Positive kernels for the spin-1 chain with XX couplings 1/r², short-range XX bonds and single-ion anisotropy

Each site n ∈ ℤ has a spin Sₙ of length 1 (ħ = 1), and

H = Σₙ Σᵣ J(r) (SˣₙSˣₙ₊ᵣ + SʸₙSʸₙ₊ᵣ) + Σₙ [0.5 (SˣₙSˣₙ₊₁ + SʸₙSʸₙ₊₁) − 0.5 (Sᶻₙ)²],

with J(r) = 1/r² for every r ≥ 1. Bound the ground-state energy per site, e, with no cut-off on the range.

Bounds are rounded outwards (lower ones down, upper ones up), and each term of a lower bound is rounded down. Gaps and percentages come from the printed numbers.

For a block of ℓ adjacent spins with total spin T, let Q(ℓ) = (Tˣ)² + (Tʸ)² ≥ 0. Summed over positions, it holds each pair at distance r < ℓ with weight 2(ℓ − r), and each [(Sˣₙ)² + (Sʸₙ)²] with weight ℓ. Since J = 1, 1/4, 1/9, 1/16, 1/25, 1/36, … is convex, the numbers a(ℓ) = [J(ℓ − 1) − 2J(ℓ) + J(ℓ + 1)]/2 are positive: a(4) = 47/3600, a(5) = 37/7200, a(6) ≈ 0.00243, a(7) ≈ 0.00129, …. Per site, the sum of a(ℓ)Q(ℓ) over ℓ ≥ 4 is ½G(0) [(Sˣₙ)² + (Sʸₙ)²] + Σᵣ G(r) [SˣₙSˣₙ₊ᵣ + SʸₙSʸₙ₊ᵣ], where G equals J for r ≥ 3 and continues inwards along a straight line, G(2) = 23/144, G(1) = 5/24 and G(0) = 37/144. G is called a positive kernel because this operator is nonnegative.

Taking that operator out of H leaves J − G = 19/24 at r = 1 and 13/144 at r = 2, the short-range terms, and the self-energy −(37/288) [(Sˣₙ)² + (Sʸₙ)²]. This is the sum of the translates of

K = (31/48) (Sˣ₁Sˣ₂ + Sʸ₁Sʸ₂ + Sˣ₂Sˣ₃ + Sʸ₂Sʸ₃) + (13/144) (Sˣ₁Sˣ₃ + Sʸ₁Sʸ₃) − (1/6) [(Sᶻ₁)² + (Sᶻ₂)² + (Sᶻ₃)²] − (37/864) [(Sˣ₁)² + (Sʸ₁)² + (Sˣ₂)² + (Sʸ₂)² + (Sˣ₃)² + (Sʸ₃)²],

and so at least K's lowest level per site. The sectors of K begin at −1.90361 for total Sᶻ = 0 (7 states), −1.830 for ±1 (6), −1.374 for ±2 (3) and −181/288 ≈ −0.628 for ±3 (1). So e ≥ −1.9037.

A matrix-product state of bond dimension 24, with blocks of over 49 spins bounded piecewise by Cauchy–Schwarz, gives e ≤ −1.763. It has ⟨Q(4)⟩ = 1.14, ⟨Q(5)⟩ = 1.98, ⟨Q(6)⟩ = 1.52, ⟨Q(7)⟩ = 2.28 and ⟨Q(12)⟩ = 2.58. Its Σ a(ℓ)⟨Q(ℓ)⟩ over 4 ≤ ℓ ≤ 49 is 0.038, which is 27% of the gap from −1.763 down to −1.9037.

Using only blocks with ℓ ≥ 6 gives G(0), …, G(4) ≈ 0.1011, 0.0889, 0.0767, 0.0644, 0.0522, so J − G ≈ 0.9111, 0.1733, 0.0467, 0.0103. Sharing each remaining term unevenly among its copies on five spins gives

K = 0.35 (Sˣ₁Sˣ₂ + Sʸ₁Sʸ₂) + 0.35555 (Sˣ₂Sˣ₃ + Sʸ₂Sʸ₃) + 0.35555 (Sˣ₃Sˣ₄ + Sʸ₃Sʸ₄) + 0.35 (Sˣ₄Sˣ₅ + Sʸ₄Sʸ₅) + 0.15 (Sˣ₁Sˣ₃ + Sʸ₁Sʸ₃) − 0.1267 (Sˣ₂Sˣ₄ + Sʸ₂Sʸ₄) + 0.15 (Sˣ₃Sˣ₅ + Sʸ₃Sʸ₅) + 0.02335 (Sˣ₁Sˣ₄ + Sʸ₁Sʸ₄) + 0.02335 (Sˣ₂Sˣ₅ + Sʸ₂Sʸ₅) + 0.0103 (Sˣ₁Sˣ₅ + Sʸ₁Sʸ₅) − 0.1 (Sᶻ₁)² − 0.1 (Sᶻ₂)² − 0.1 (Sᶻ₃)² − 0.1 (Sᶻ₄)² − 0.1 (Sᶻ₅)² − 0.05 [(Sˣ₂)² + (Sʸ₂)²] + 0.0494 [(Sˣ₃)² + (Sʸ₃)²] − 0.05 [(Sˣ₄)² + (Sʸ₄)²].

The lowest sectors of K begin at −1.81563 for total Sᶻ = 0, −1.801 for ±1, −1.702 for ±2 and −1.465 for ±3. So e ≥ −1.8157 − 0.0003 (rounding of the couplings) = −1.816.

Below, couplings that fit in a cluster are bounded by minimizing over density matrices with equal left and right marginals. The longer ones are each set to their least value, about −1.414 J(r), or absorbed in a kernel that equals J at those distances. It is the straight line, or an optimized one that may hold any squares of weighted sums of 25 adjacent spins. A gap is the distance to −1.763 as a fraction of that bound's depth below the infinite-temperature energy of −1/3.

spins | ΣJ beyond the cluster | bond by bond | gap | straight line | gap | optimized | gap | its time
3 | 0.39 | −2.322 | 39% | −1.894 | 9.2% | −1.874 | 7.8% | 0.06 s
4 | 0.28 | −2.292 | 37% | −1.858 | 6.6% | −1.847 | 5.9% | 0.1 s
5 | 0.22 | −2.085 | 23% | −1.815 | 3.6% | −1.808 | 3.1% | 0.5 s

Altogether −1.808 ≤ e ≤ −1.763. The lower bound comes from the table's optimized entry for five spins, by a separate certificate that is not printed. On five spins the optimized kernel leaves a gap of 0.045, 7.2 times smaller than the 0.322 from bounding far bonds one by one. The kernels there, and the uncertified means of SˣₙSˣₙ₊ᵣ + SʸₙSʸₙ₊ᵣ, are:

r | J | straight-line G | optimized G | mean with the optimized G | in the trial state
0 | – | 0.101 | 0.066 | – | –
1 | 1.0 | 0.089 | 0.047 | −1.140 | −1.102
2 | 0.25 | 0.077 | 0.037 | 0.950 | 0.857
3 | 0.11 | 0.064 | 0.033 | −0.950 | −0.764
4 | 0.063 | 0.052 | 0.034 | 1.140 | 0.697